The 1sσ level of SN²²⁺ at R = 0.15 bohr

An electron in ℝ³ has H = −½Δ − 16/r_A − 7/r_B in atomic units, with A and B fixed 0.15 apart. In ξ = (r_A+r_B)/0.15 and η = (r_B−r_A)/0.15, 1sσ has axial angular momentum m = 0, no node in ξ and no node in η. We enclose the 1sσ eigenvalue E.

Bounds are rounded outwards (lower ones down, upper ones up). Gaps and percentages come from the printed numbers, unless stated otherwise.

At R = 0 the level is the 1s state of charge 23, at −529/2. At large R, 1sσ becomes A's n = 1 parabolic state with n₁ = 0, n₂ = 0, at −128. The multipole series −128 − 7/R estimates −174.7, without proof.

With E = −(800/9)p², 2r_Ar_B(H−E) splits into
X = −∂(ξ²−1)∂ + p²(ξ²−1) − 3.45ξ on ξ > 1 and Y = −∂(1−η²)∂ + p²(1−η²) − 1.35η on |η| < 1.
Let α be X's lowest eigenvalue, and β Y's lowest. Both grow with p, and they cancel at the p of 1sσ. So any p and λ with α ≥ λ ≥ −β prove E ≥ −(800/9)p², and the reverse inequalities prove the reverse.

For a lower bound take p = 1.415 and λ = −0.85, and put ν = 3.45/2p = 345/283 and x = 2.83(ξ−1). Expand in Laguerre functions, f = e^(−x/2) Σ cₖLₖ(x). X is the diagonal 5.66(k+1/2) − ν(ν−1) − 3.45, plus D†D with D = x d/dx + x/2 − 62/283. D†D is a sum of squares that link neighbouring k. Dropping the squares that reach k ≥ 2 can only lower X + 0.85. It leaves a diagonal tail ≥ 11.2 and this form, exact in the proof and rounded here:
−0.03708c₀² + 5.623c₁² + (0.2191c₀ + c₁)².
Gaussian elimination, here and below on the exact form, gives the pivots 0.0109 (c₀), 2.23 (c₁). Each negative one counts an eigenvalue under λ, and with no negative pivot, α ≥ −0.85.

On series Σ (2l+1)uₗPₗ(η) of Legendre polynomials, Y − 0.85 has the form Σ [(2l+1)(l²+l−2.2)uₗ² + 1.35(l+1)(uₗ−uₗ₊₁)² + 2.002225(l+1)(l+2)(uₗ−uₗ₊₂)²/(2l+3)]. Dropping the squares that reach l ≥ 4 leaves a tail ≥ 17.8 and this symmetric 4×4 band matrix:
l | diagonal | to l+1 | to l+2 | pivot
0 | 0.4848 | −1.35 | −1.335 | 0.485
1 | 5.853 | −2.7 | −2.403 | 2.09
2 | 27.08 | −4.05 | – | 3.74
3 | 75.05 | – | – | 37.5
With no negative pivot, β ≥ 0.85 and E ≥ −(800/9)(1.415)² ≥ −178.0.

For an upper bound keep every square, but set the coefficients with k ≥ 2 or l ≥ 4 to zero, which can only raise α and β. At p = 1.405, λ = −0.87 and ν = 345/281, X + 0.87 gives
−0.04963c₀² + 5.570c₁² + (0.2278c₀ + c₁)² + (−0.7722c₁)²,
which is about −0.30 at (c₀, c₁) = (18, −1), so α < −0.87. Y − 0.87 gives Σ [(2l+1)(l²+l−2.22)uₗ² + 1.35(l+1)(uₗ−uₗ₊₁)² + 1.974025(l+1)(l+2)(uₗ−uₗ₊₂)²/(2l+3)], which is about −0.24 at (u₀, u₁, u₂, u₃) = (15, 4, 1, 0). So β < 0.87 and E < −175.4.

Keeping N Laguerre and L Legendre terms, and tuning p, gives these bounds on E. The spreads are the distances between the two bounds on α, and on β, at the true p.
N | L | α spread | β spread | lower | upper | gap/(−E) | time
0 | 0 | – | – | −473 | none | – | 6 ms
2 | 2 | 0.0006 | 1 | −316 | −169 | 83% | 6 ms
2 | 4 | 0.0006 | 0.02 | −177.18 | −176.24 | 0.53% | 6 ms
2 | 6 | 0.0006 | 1×10⁻⁵ | −176.301 | −176.263 | 0.022% | 7 ms
3 | 6 | 3×10⁻⁵ | 1×10⁻⁵ | −176.2733 | −176.2709 | 0.0014% | 6 ms
4 | 8 | 2×10⁻⁶ | 2×10⁻⁹ | −176.27145 | −176.27132 | 7.4×10⁻⁵% | 7 ms
5 | 8 | 2×10⁻⁷ | 2×10⁻⁹ | −176.271370 | −176.271357 | 7.4×10⁻⁶% | 6 ms
The first row, with no squares, solves 2p + 1.725/p − 2.975625/p² = 4.8. With long cuts but one whole group of squares omitted, the bound is −299 without p²(1−η²) (70% too low), −233 without 1.35(1−η) (32% too low) and −178.6 without D†D (1.3% too low). The estimate −174.7 was 0.89% too high.

Uncertified, the eigenfunctions of X and Y for 1sσ have ⟨ξ⟩ = 1.378, ⟨ξ²⟩ = 2.041, ⟨η⟩ = 0.498 and ⟨η²⟩ = 0.464. So ⟨1/r_A⟩ = (40/3)(1.378 + 0.498)/(2.041 − 0.464) = 15.9, ⟨1/r_B⟩ = (40/3)(1.378 − 0.498)/(2.041 − 0.464) = 7.44. Their unrounded values give ⟨−½Δ⟩ = 130 and, by the virial theorem, dE/dR = 310.

Changing the number of ξ nodes from 0, cuts that reach a gap of 0.01% before rounding give:
level | ξ, η nodes | p | N | L | E
1sσ | 0, 0 | 1.4 | 3 | 6 | [−176.28, −176.27]
2sσ | 1, 0 | 0.77 | 4 | 5 | [−52.774, −52.769]
3sσ | 2, 0 | 0.53 | 6 | 4 | [−25.177, −25.174]
4sσ | 3, 0 | 0.41 | 11 | 4 | [−14.698, −14.697]
5sσ | 4, 0 | 0.33 | 20 | 4 | [−9.6233, −9.6232]
Written as −529/(2(n−δ)²), their midpoints have the quantum defects δ ≈ −0.225, −0.239, −0.241, −0.242 and −0.243.